Error bounds on the occupation of 4π in HPP⁺

HPP⁺ is linear, in the order H–P–P′ along z. It has P–H = 1.42 Å and P–P′ = 1.88 Å. Ĥ is the Coulomb Hamiltonian of 10 electrons (20 more are frozen) in 9 orbitals: 7σ² 8σ² 9σ² 3π⁴ of Hartree–Fock (RHF) in cc-pVDZ, and the span of their 4 most occupied MP2 natural virtuals. Its rounded integrals define a finite-basis problem, not the continuum one. Energies are in mEh, with totals counted from E(RHF) = −681.697 Eh. The Fock levels are 7σ −1185 (53% on P), 8σ −967 (44% on P), 9σ −736 (67% on P′), 3π −627 (56% on P), 4π −167 (56% on P′), 10σ −75 (38% on P′) and 11σ 224. Percentages are uncertified weights of orbitals on atoms and, below, of vectors in excitations i → a of the RHF determinant (only the largest are listed).

ψ is the lowest of 1436 ¹A₁ states (in C₂v), and A is the occupation of 4π, the number of electrons in that shell. Operators are projected on these states. Enclose ⟨A⟩ in ψ from the means E, a and standard deviations σ, Δ of Ĥ, A in trial states φ: configuration interaction truncated by excitation rank. A sharp floor under the second level may be used. Bounds are rounded outwards. Widths are taken from the printed bounds; other table entries, intermediate steps and diagnostics use unrounded values.

As an exception, ratios quoted in the text come from the printed numbers. Bounds on sin θ are rounded up, and the worst-case cos θ down.

The one-electron matrix of A has the rounded eigenvalues 0 (×7), 1 (×2). Filling the unrounded ones from either end with 5 pairs gives A₋ = 0 ≤ A ≤ A₊ = 4. The determinant is an eigenstate of A, with Δ = 0, and its σ² = 349² is 33% 3π² → 4π², 15% 9σ 3π → 4π 10σ and 7.8% 7σ 3π → 4π 10σ. The second ¹A₁ level (93% 3π → 4π), rounded down, is β = 99. A verified Cholesky factorization of Ĥ − β plus a rank-one term proves that only ψ lies below it (this step needs the whole matrix, and is not timed below).

Write ψ = φ cos θ + χ sin θ, with χ ⊥ φ. Any admixture of levels above β adds to the spread of φ's energy, so (Temple, Eckart) tan θ ≤ σ/(β − E), which for CISD is 140.9/(99 + 103.2): at worst, sin θ = 0.572 and cos θ = 0.8202. If B ⪰ 0 has mean b in φ, Cauchy–Schwarz gives ⟨B⟩ ≥ ⟨ψ|B|φ⟩²/b ≥ (b cos θ − Δ sin θ)²/b for a positive bracket (Weinhold). Here a = 0.140 and Δ = 0.4868. For B = A the bracket is 0.140×0.8202 − 0.4868×0.572 = −0.164, which adds nothing to A₋. For B = 4 − A the bracket is 3.860×0.8202 − 0.4868×0.572 = 2.888, so ⟨A⟩ ≤ 4 − 2.888²/3.860 ≈ 1.84.

The same steps for each trial state, with the milliseconds taken to find it, give:
φ | dimension | ms | E | σ | a | Δ | sin θ ≤ | lower | upper
RHF | 1 | <0.1 | 0.0 | 349 | 0.000 | 0 | 0.962 | A₋ | 3.71
CISD | 78 | 0.5 | −103.2 | 141 | 0.140 | 0.487 | 0.572 | A₋ | 1.84
CISDT | 298 | 4 | −105.4 | 125 | 0.146 | 0.498 | 0.523 | A₋ | 1.63
CISDTQ | 751 | 36 | −114.5 | 37.3 | 0.192 | 0.584 | 0.173 | 0.04 | 0.50
CISDTQ5 | 1163 | 140 | −114.9 | 23.3 | 0.194 | 0.589 | 0.109 | 0.08 | 0.37
CISDTQ56 | 1380 | 220 | −115.1 | 3.89 | 0.196 | 0.593 | 0.0182 | 0.175 | 0.219

The width at CISDTQ56 is 22% of 0.196, the distance from RHF's 0 to the uncertified true 0.196.

Diagonalization (uncertified) gives E₀ = −115.11 and ⟨A⟩ = 0.1962, and locates the slack. For some of the trial states, the table compares the bound on sin θ that an exact E₀ would allow with the true value, and then shows what the error χ is made of and how much it changes ⟨A⟩:
φ | E − E₀ | Eckart's √((E − E₀)/(β − E₀)) | true sin θ | χ | cosine of χ and (A − a)φ | linear term, sin 2θ ⟨χ, Aφ⟩ | ⟨A⟩ − a
CISD | 12 | 0.24 | 0.097 | 68% quadruples | 0.35 | 0.033 | 0.056
CISDT | 9.8 | 0.22 | 0.089 | 82% quadruples | 0.33 | 0.029 | 0.050
CISDTQ | 0.58 | 0.053 | 0.017 | 53% 5-fold excitations | 0.18 | 0.0035 | 0.0044
CISDTQ5 | 0.24 | 0.034 | 0.011 | 93% 6-fold excitations | 0.12 | 0.0016 | 0.0020
CISDTQ56 | 0.0042 | 0.0045 | 0.0011 | 80% 7-fold excitations | 0.026 | 3.4×10⁻⁵ | 3.8×10⁻⁵

At CISDT, the bound on sin θ is 5.9 times the truth: it allows for an error only 214 above E₀, while the root-mean-square excitation is 1410.

With CISDTQ56's sin θ ≤ 0.0182, other observables are bounded too:
observable | range | RHF | a | Δ | lower | upper
number of promoted electrons, the total occupation of the orbitals that RHF leaves empty | [0, 8] | 0 | 0.262 | 0.717 | 0.236 | 0.291
dipole moment μ_z, Σqz over all charges q, about the centre of nuclear charge (in D) | [−46.1, 38.4] | −1.97 | −2.01 | 7.66 | −2.31 | −1.72

Varying P–P′, with new orbitals, CISDTQ56 gives:
P–P′ | β − E | σ | sin θ ≤ | range | a | Δ | lower | upper
1.88 Å | 214 | 3.89 | 0.0182 | [0, 4] | 0.196 | 0.593 | 0.175 | 0.219
2.20 Å | 155 | 7.12 | 0.0458 | [0, 4] | 0.38 | 0.818 | 0.30 | 0.47
2.50 Å | 129 | 9.20 | 0.0710 | [0, 4] | 0.71 | 1.05 | 0.56 | 0.88
3.00 Å | 99 | 12.4 | 0.124 | [0, 4] | 1.30 | 1.19 | 1.00 | 1.63

So ⟨A⟩ rises at each step from 1.88 Å to 3.00 Å.